The spin of six strongly repelling electrons on a seven-site cluster with 14 bonds

The seven sites have one orbital each, and the 14 bonds are 1–2–…–7, 1–5, 1–7, 2–6, 2–7, 3–6, 3–7, 4–6 and 5–7. The Hamiltonian is H = −t Σ hᵢⱼ + U Σ nᵢ↑nᵢ↓, where hᵢⱼ = Σσ (c†ᵢσ cⱼσ + h.c.) hops along a bond. Here t = −1, so energies are in units of |t|.

This finite Hubbard model holds six electrons, and E(S) is its lowest energy with total spin S. Which spin does the ground state have at large U, and from which U on can that be proved?

Each U that suffices for the proof is rounded up (after a tiny safety margin that can shift even round values), and any U up to which a trial state wins is rounded down. Ratios come from the printed numbers.

The one-electron levels are −2 (twice), −1, −0.7616, 0.6367, 1 and 4.1249. The fully polarized state fills the lowest six, for an energy of −4.1249 at any U. There is one hole, and the product of the matrix elements −t is positive around every loop, so Nagaoka's theorem puts that state among the lowest at U = ∞. Let T be the hopping, P project on states with no doubly occupied site, and Q = 1 − P. At U = ∞ only PTP is left.

S | multiplets in P | in Q | lowest of T | lowest of PTP
0 | 35 | 455 | −10.0000 | −3.4232
1 | 63 | 525 | −9.7616 | −3.6561
2 | 35 | 105 | −7.1249 | −3.9387
3 | 7 | 0 | −4.1249 | −4.1249

The septet wins at U = ∞, and since that state feels no repulsion, its energy E* ≈ −4.1249 is an upper bound at every U. For another spin, let γ be the height of PTP above E*, and κ the depth of T below E*, so that Q(H − E*)Q ≥ U − κ. With B = QTP, the Schur complement shows that this spin lies above E* once U > κ + ‖B(PTP − E*)⁻¹B†‖, and more crudely once U > κ + ‖B‖²/γ. For S = 2 the crude value is about 3.0000 + 17.50/0.1862. Keeping all of QHQ gives the exact U at which the spin passes E*. Each value is rounded up and verified (0.4 s in all), and covers every larger U.

S | κ | γ | ‖B‖² | U that suffices: crude | with the resolvent | with all of QHQ
0 | 5.8751 | 0.7017 | 27.78 | 45.5 | 24.6 | 17.6
1 | 5.6367 | 0.4688 | 24.17 | 57.2 | 29.8 | 23.3
2 | 3.0000 | 0.1862 | 17.50 | 97.0 | 28.9 | 24.8

So the ground state is a septet for every U ≥ 24.8. The crude test asks for 3.9 times that, and the resolvent for 1.20 times. A trial state with S = 2 beats E* at U = 24.7 and below. Uncertified values of E(S) − E*, for the spins that depend on U, are:

U | S = 0 | S = 1 | S = 2
1 | −4.653 | −4.592 | −2.364
2 | −3.705 | −3.707 | −1.841
5 | −1.935 | −1.939 | −0.902
10 | −0.668 | −0.753 | −0.341
20 | 0.086 | −0.090 | −0.044
50 | 0.456 | 0.268 | 0.094
100 | 0.579 | 0.371 | 0.140

Other electron numbers N < 7 go the same way. Near ties at U = ∞ are left undecided.

N | E* | other S | κ | γ | ‖B‖² | U with the resolvent | with all of QHQ
2 | −4.0000 (S = 1) | 0 | 0.0000 | 0.2982 | 16.93 | 4.01 | 0.01
3 | −5.000 (S = 1/2 or 3/2, within 0.01) | – | – | – | – | – | –
4 | −5.7616 (S = 2) | 0 | 2.2384 | 0.2979 | 24.73 | 27.3 | 22.2
4 | the same | 1 | 1.2384 | 0.3302 | 19.93 | 13.3 | 9.27
5 | −5.4325 (S = 1/2) | 3/2 | 2.3291 | 0.0173 | 19.23 | 341 | 337
5 | the same | 5/2 | −0.3076 | 0.3076 | 0.00 | 0 | 0